Lower bounds from spin-reflection positivity for a C₁₂H₁₂ hydrocarbon with one hexagon in the Pariser–Parr–Pople model

The molecule is C₁₂H₁₂, with the SMILES C=CC(C=C)=Cc1ccccc1. Its 12 carbons, numbered in that order, have one π orbital each, and the 12 bonds are 1–2–3–4–5, 6–7–…–12, 3–6 and 7–12. The Hamiltonian is H = −Σ tᵢⱼhᵢⱼ + U Σ nᵢ↑nᵢ↓ + Σ Vᵢⱼ(nᵢ − 1)(nⱼ − 1), where hᵢⱼ = Σσ (c†ᵢσ cⱼσ + h.c.) hops along a bond. The hopping tᵢⱼ is 2.6 eV on 1–2, 3–6 and 4–5, 2.2 eV on 2–3, 3–4 and 6–7, and 2.4 eV on the other bonds, with U = 11.13 eV. The geometry is idealized as flat, with bonds of 1.4 Å, regular rings, radial bonds from the rings and 120° angles in the chains; 1–2–3–4, 6–3–4–5, 2–3–6–7 and 3–6–7–12 are trans. The last sum has each pair of atoms once. At r Å apart, Vᵢⱼ is the Mataga–Nishimoto form U/(1 + Ur/14.4) rounded to 0.01 eV, which at the shortest distances gives 5.35 eV at 1.40 Å, 3.87 eV at 2.425 Å and 3.52 eV at 2.80 Å.

E(M) is the lowest energy of this finite lattice model with 12 π electrons and Sᶻ = M, that is, with total spin at least M. We certify these energies and the spin gap.

Bounds are rounded outwards (lower ones down, upper ones up), unless marked ≈. Differences and percentages come from the printed numbers, and errors marked < are rounded up.

Atoms 1, 3, 5, 7, 9 and 11 form one sublattice, against six in the other, and we start from half the difference, M = 0. Exchange particles and holes for the down spins, with a sign on one sublattice. A state becomes a 924×924 matrix W, indexed by the occupations a of six up electrons and b of six down holes. H acts as L(W) = TW + WT + D∘W, where T is the spinless hopping, ∘ multiplies entries, and D(a, b) = ½Σᵢⱼ Vᵢⱼ(aᵢ − bᵢ)(aⱼ − bⱼ) with Vᵢᵢ = 11.13 eV. Moving one electron from atom 1 to 2 costs D = 11.13 − 5.35 = 5.78 eV. The matrix V has no eigenvalue below 4.55 eV, so the cross term −a·Vb is minus a Gram matrix.

Replacing a Hermitian W by |W| can't raise that term and changes no other, so some lowest state has W₀ ⪰ 0 (Lieb). If W ≻ 0 and L(W) ⪰ eW, then E(0) tr(W₀W) = tr(W₀L(W)) ≥ e tr(W₀W). This matrix form of Barta's bound needs only 924×924 factorizations for 853,776 amplitudes. The Hückel levels are ±5.223, ±4.462, ±2.883, ±2.600, ±2.400 and ±1.159 eV. W = 1 has L(W) = 2T, so the lowest six give e ≈ 2×(−18.727) = −37.454 eV. The best determinant found gives −19.90339 eV and a converged Lanczos vector −22.91666 eV. Errors below are measured from the latter, as shares of the correlation energy between the two, 3.01327 eV.

The matrix exp(−βT) is a projected spin-density-wave state, and multiplying its entries by exp(−gD), a Jastrow factor, keeps it positive (β and g are in 1/eV). With tr W² = 1 and δ = 10⁻⁷ added to the diagonal, the largest e and the Rayleigh quotient bracket E(0) (a dash is below −100):

β | g = 0 | g = 0.02 | g = 0.05 | g = 0.07 | g = 0.1
0.15 | [−27.2, −15.8] | [−27.9, −14.9] | [−28.9, −13.3] | [−29.6, −12.3] | [−30.5, −10.8]
0.3 | [−75, −20.3] | [−30.4, −20.2] | [−25.0, −19.5] | [−25.7, −18.7] | [−26.9, −17.3]
0.4 | [–, −20.8] | [−66, −21.3] | [−24.3, −21.3] | [−24.5, −20.8] | [−25.6, −19.7]
0.7 | [–, −20.2] | [–, −21.3] | [−47, −22.42] | [−30.0, −22.64] | [−27.8, −22.32]
1.5 | [–, −19.4] | [–, −20.7] | [−86, −22.11] | [−67, −22.55] | [−50, −22.57]
3 | [–, −19.3] | [–, −20.7] | [–, −22.06] | [–, −22.51] | [–, −22.54]

The best lower bound here, at β = 0.4 and g = 0.05, errs by 46%, and the best upper bound, at β = 0.7 and g = 0.07, by 9.2%. Lanczos vectors grown from W = 1 needn't be positive, so δ is tuned for their lower bounds.

steps | least eigenvalue of W | δ | E(0) ≥ | error | E(0) ≤ | error
4 | −0.04 | 0.1 | −29.58 | 221% | −17.640 | 175%
8 | −0.02 | 0.1 | −26.57 | 121% | −22.267 | 22%
12 | −0.007 | 0.1 | −28.70 | 192% | −22.892 | 0.82%
16 | −4×10⁻⁴ | 0.01 | −27.47 | 151% | −22.91571 | 0.032%
24 | −8×10⁻⁶ | 10⁻⁴ | −23.72 | 27% | −22.91666 | <0.0004%

After 81 Lanczos steps, W's eigenvalues begin 0.849, 0.260, 0.210, 0.204 and 0.170, and 32 of the 924 are below 10⁻⁷. With δ = 10⁻⁹ it proves −22.91668 ≤ E(0) ≤ −22.91666 eV, in 12 s. Other sectors go the same way.

M | size of W | free electrons | E(M) ≥ | E(M) ≤ | E(M) − E(M − 1)
0 | 924 | −37.454 | −22.9167 | −22.9166 | –
1 | 792 | −35.136 | −21.1866 | −21.1865 | [1.7300, 1.7302]
2 | 495 | −30.336 | −18.2472 | −18.2471 | [2.9393, 2.9395]
3 | 220 | −25.136 | −15.1179 | −15.1178 | [3.1292, 3.1294]
4 | 66 | −19.370 | −11.2045 | −11.2044 | [3.9133, 3.9135]
5 | 12 | −10.446 | −5.9257 | −5.9256 | [5.2787, 5.2789]
6 | 1 | 0.000 | 0.0000 | 0.0000 | [5.9256, 5.9257]

So the ground state is a singlet, and the lowest state of higher spin is 1.7300 to 1.7302 eV above it, against 2.318 eV for free electrons.